The mixture A₅B₅ in a three-dimensional trap, with Gaussian forces

Five bosons A of mass 3 and five bosons B of mass 4 move in ℝ³, each with p²/2m + ½mx² (ħ = ω = 1). A pair at distance r has V = −0.2 exp(−r²/2.25) for AA, V = −0.2 exp(−r²/2.25) for AB and V = 0.4 exp(−r²/2.25) for BB. E is the ground-state energy.

Bounds, including those on the pairs' levels, are rounded outwards (lower ones down, upper ones up). The gap and percentages come from the printed numbers.

The total mass is 15 + 20 = 35. Post's identity makes H − 3/2 a sum of pair terms ½wp² + ½kr² + V, with k = mm′/35 and w = (m + m′)²/(35mm′). Bazley's projection certifies their levels.
pair | number | k | w | √(wk) | first order | level ≥
AA | 10 | 9/35 | 4/35 | 0.1714 | 0.2571 − 0.1355 | 0.1176
AB | 25 | 12/35 | 7/60 | 0.2000 | 0.3000 − 0.1415 | 0.1554
BB | 10 | 16/35 | 4/35 | 0.2286 | 0.3429 + 0.2960 | 0.6276
So E ≥ 1.5 + 10 × 0.1176 + 25 × 0.1554 + 10 × 0.6276 = 12.8370.

The internal kinetic energy of A₅ and B₅ can be reshared, since any normalized mix of pᵢ − P/N, pⱼ − P′/N′ and two species' relative momentum is conjugate to r, with P and P′ their total momenta. A share s from N bosons of total mass M gives like pairs w = 4s/M, and n unlike pairs √w = Σ√(s(N − 1)²/Mn) + √((M + M′)²/35MM′n). A gives 0.44 (was 3/7) to AA and 0.56 (was 4/7) to AB; B gives 0.64 (was 3/7) to AB and 0.36 (was 4/7) to BB (0.25 s to optimize).
pair | w, rounded down | √(wk) | first order | level ≥
AA | 0.44 × 4/15 ≥ 0.11733 | 0.173697 | 0.2605 − 0.1349 | 0.1216
AB | [√(0.56 × 16/375) + √(0.64 × 4/125) + √(7/1500)]² ≥ 0.13395 | 0.2143 | 0.3215 − 0.1385 | 0.1799
BB | 0.36 × 1/5 ≥ 0.072000 | 0.1814 | 0.2721 + 0.3135 | 0.5744
Now E ≥ 1.5 + 10 × 0.1216 + 25 × 0.1799 + 10 × 0.5744 = 12.9575.

From above take exp(−½Σar²), with a = 0.3 for AA, 0.39 for AB and 0.35 for BB. A pair has ⟨r²⟩ = (3/2)R and ⟨exp(−r²/2.25)⟩ = (1 + R/2.25)^(−3/2), where R is its resistance in a network of conductances a. Modes within A have stiffness 5 × 0.3 + 5 × 0.39 = 3.45 and within B have stiffness 5 × 0.39 + 5 × 0.35 = 3.7. Energies are rounded up.
pair | R | (3/4)a(1/m + 1/m′) | (3/4)kR | ⟨V⟩ | all such pairs
AA | 2/3.45 ≈ 0.57971 | 0.150000 | 0.111802 | −0.141804 | 1.199980
AB | (4/5)/3.45 + (4/5)/3.7 + 1/9.750 ≈ 0.550664 | 0.170625 | 0.141600 | −0.144016 | 4.205225
BB | 2/3.7 ≈ 0.540541 | 0.131250 | 0.185329 | 0.289602 | 6.061810
With the centre of mass, E ≤ 12.9671.

So 12.9575 ≤ E ≤ 12.9671. The gap 0.0096 is 0.12% of the trial state's Σ|⟨V⟩| = 7.91, and resharing closed 93% of Post's. Gaussians of the unrounded widths overshoot the reshared levels by totals of 0.0019 for AA, 0.0031 for AB and 0.0043 for BB, leaving 0.0003 for the trial state's extra kinetic energy and rounding. Attraction wins, as E is below the free 15.

Changing only AB gives:
V for AB | A's share to AB | Post | reshared | upper
0.2 exp(−r²/2.25) | 0.42 | 19.899 | 19.982 | 19.995
−0.1 exp(−r²/2.25) | 0.53 | 14.662 | 14.750 | 14.760
−0.4 exp(−r²/2.25) | 0.61 | 9.094 | 9.309 | 9.320